Barta bounds for the even (1,0) level of charges 1 and 1 in a plane at R = 3

An electron in ℝ² has H = −½Δ − 1/r_A − 1/r_B in atomic units, with A and B fixed 3 apart. With ξ = (r_A+r_B)/3 and η = (r_B−r_A)/3, the even (1,0) state is f(ξ)g(η), where f has one node and g has no node. We enclose its energy E without any integral.

Bounds are rounded outwards (lower ones down, upper ones up). Gaps come from the printed bounds.

For E = −(2/9)p², 2r_Ar_B(H−E) acts on fg as the sum of
X = −(ξ²−1)∂² − ξ∂ + p²(ξ²−1) − 6ξ and Y = −(1−η²)∂² + η∂ + p²(1−η²).
X's second eigenvalue α and Y's lowest β grow with p and cancel at this level, so α + β ≥ 0 at some p proves E ≥ −(2/9)p². Barta's inequality, applied between the nodes, keeps them within the ranges of Xf/f and Yg/g for trial functions with the right numbers of nodes. These ratios have poles unless Xf and Yg vanish at the nodes.

From below, take p = 1.41, t = (ξ−1)/(ξ+1) in [0,1), and f = (ξ+1)^(1.628) e^(−1.41ξ)h(t). Then Xf/f has the term (2.82×2.128 − 6)ξ ≥ 0.00096, and the rest is −5.4050 − 1.8364t − [t(1−t)²h″ + (0.5 − 4.384t − 1.756t²)h′]/h. Put h = (t−0.1096)exp(∫v dt) with v ≈ 0.0091, which makes Xf vanish at 0.1096. That makes the rest
−0.8475 − 0.0062t − 0.0021t² − (8×10⁻⁵)t³,
which runs from −0.8475 at t = 0 to −0.8558 at 1. Adding the ξ term's 0.00096, α ≥ −0.855.
Put g = exp(∫v dη) with v = 1.072η − 0.21η³. Then Yg/g = 1.9881 − 1.9881η² − (1−η²)(1.072 + 0.5192η² − 0.4502η⁴ + 0.0441η⁶) + η(1.072η − 0.21η³)
= 0.9161 − 0.3633η² + 0.7594η⁴ − 0.4943η⁶ + 0.0441η⁸,
whose turning and end values are 0.9161 at η = 0, 0.8614 at ±0.60, 0.8765 at ±0.89 and 0.8620 at ±1. So β ≥ 0.861, α + β ≥ 0.006, and E ≥ −(2/9)(1.41)² ≥ −0.4418. Here and below, coefficients are shown rounded, but each step and value uses the exact ones.

From above, take p = 1.4, and f = (ξ+1)^(1.64) e^(−1.4ξ)h(t). Then Xf/f has the term (2.8×2.14 − 6)ξ ≤ −0.008, and the rest is −5.412 − 1.8696t − [t(1−t)²h″ + (0.5 − 4.32t − 1.78t²)h′]/h. Put h = (t−0.111)exp(∫v dt) with v ≈ 0.0083, which makes Xf vanish at 0.111. That makes the rest
−0.9116 − 0.0227t − 0.0017t² − (7×10⁻⁵)t³,
which runs from −0.9116 at t = 0 to −0.9361 at 1. Adding the ξ term's −0.008, α ≤ −0.919.
Put g = exp(∫v dη) with v = 1.08η − 0.22η³. Then Yg/g = 1.96 − 1.96η² − (1−η²)(1.08 + 0.5064η² − 0.4752η⁴ + 0.0484η⁶) + η(1.08η − 0.22η³)
= 0.88 − 0.3064η² + 0.7616η⁴ − 0.5236η⁶ + 0.0484η⁸,
whose turning and end values are 0.8800 at η = 0, 0.8427 at ±0.53, 0.8741 at ±0.90 and 0.8600 at ±1. So β ≤ 0.881, α + β ≤ −0.038, and E ≤ −(2/9)(1.4)² ≤ −0.4355.

At p = 1.41, α's floor −0.855 becomes −2.59 with the node 0.1096 at 0.0996 and −1.36 with the node 0.1096 at 0.1196. At p = 1.41, β's floor 0.861 becomes −0.21 without the coefficient 1.072 and 0.70 without the coefficient −0.21. Without (ξ+1)^(1.628), Xf/f would fall like −4.59ξ and give no bound.

Tuning p, the nodes and the polynomials in the two exponents, of the listed degrees in t and η, gives these bounds on E. It starts from a fit to the finite-difference results below. The slack is how far the floors lie under α and β at the true p.
degrees | lower | upper | gap/(−E) | slack under α, β | time
1, 0 | −0.509 | −0.381 | 29% | 0.0004, 0.9 | 0.1 s
1, 2 | −0.447 | −0.432 | 3.4% | 0.0004, 0.09 | 0.1 s
2, 4 | −0.4409 | −0.4392 | 0.39% | 1×10⁻⁵, 0.01 | 0.1 s
2, 6 | −0.44018 | −0.43998 | 0.045% | 1×10⁻⁵, 0.001 | 70 ms
3, 8 | −0.440090 | −0.440070 | 0.0045% | <10⁻⁶, 0.0001 | 90 ms
4, 12 | −0.44007994 | −0.44007974 | 4.5×10⁻⁵% | <10⁻⁶, 1×10⁻⁶ | 0.1 s

Finite differences, uncertified, give E ≈ −0.440080 and α = −β ≈ −0.8707, with f vanishing at t ≈ 0.110. At degree 4, the best Yg/g touches its floor at ±0.60 (weight 0.58) and ±1.00 (weight 0.42), the weights being the Lagrange multipliers of the search for the highest floor. As a distribution these have ⟨η²⟩ = 0.63, against the true 0.62.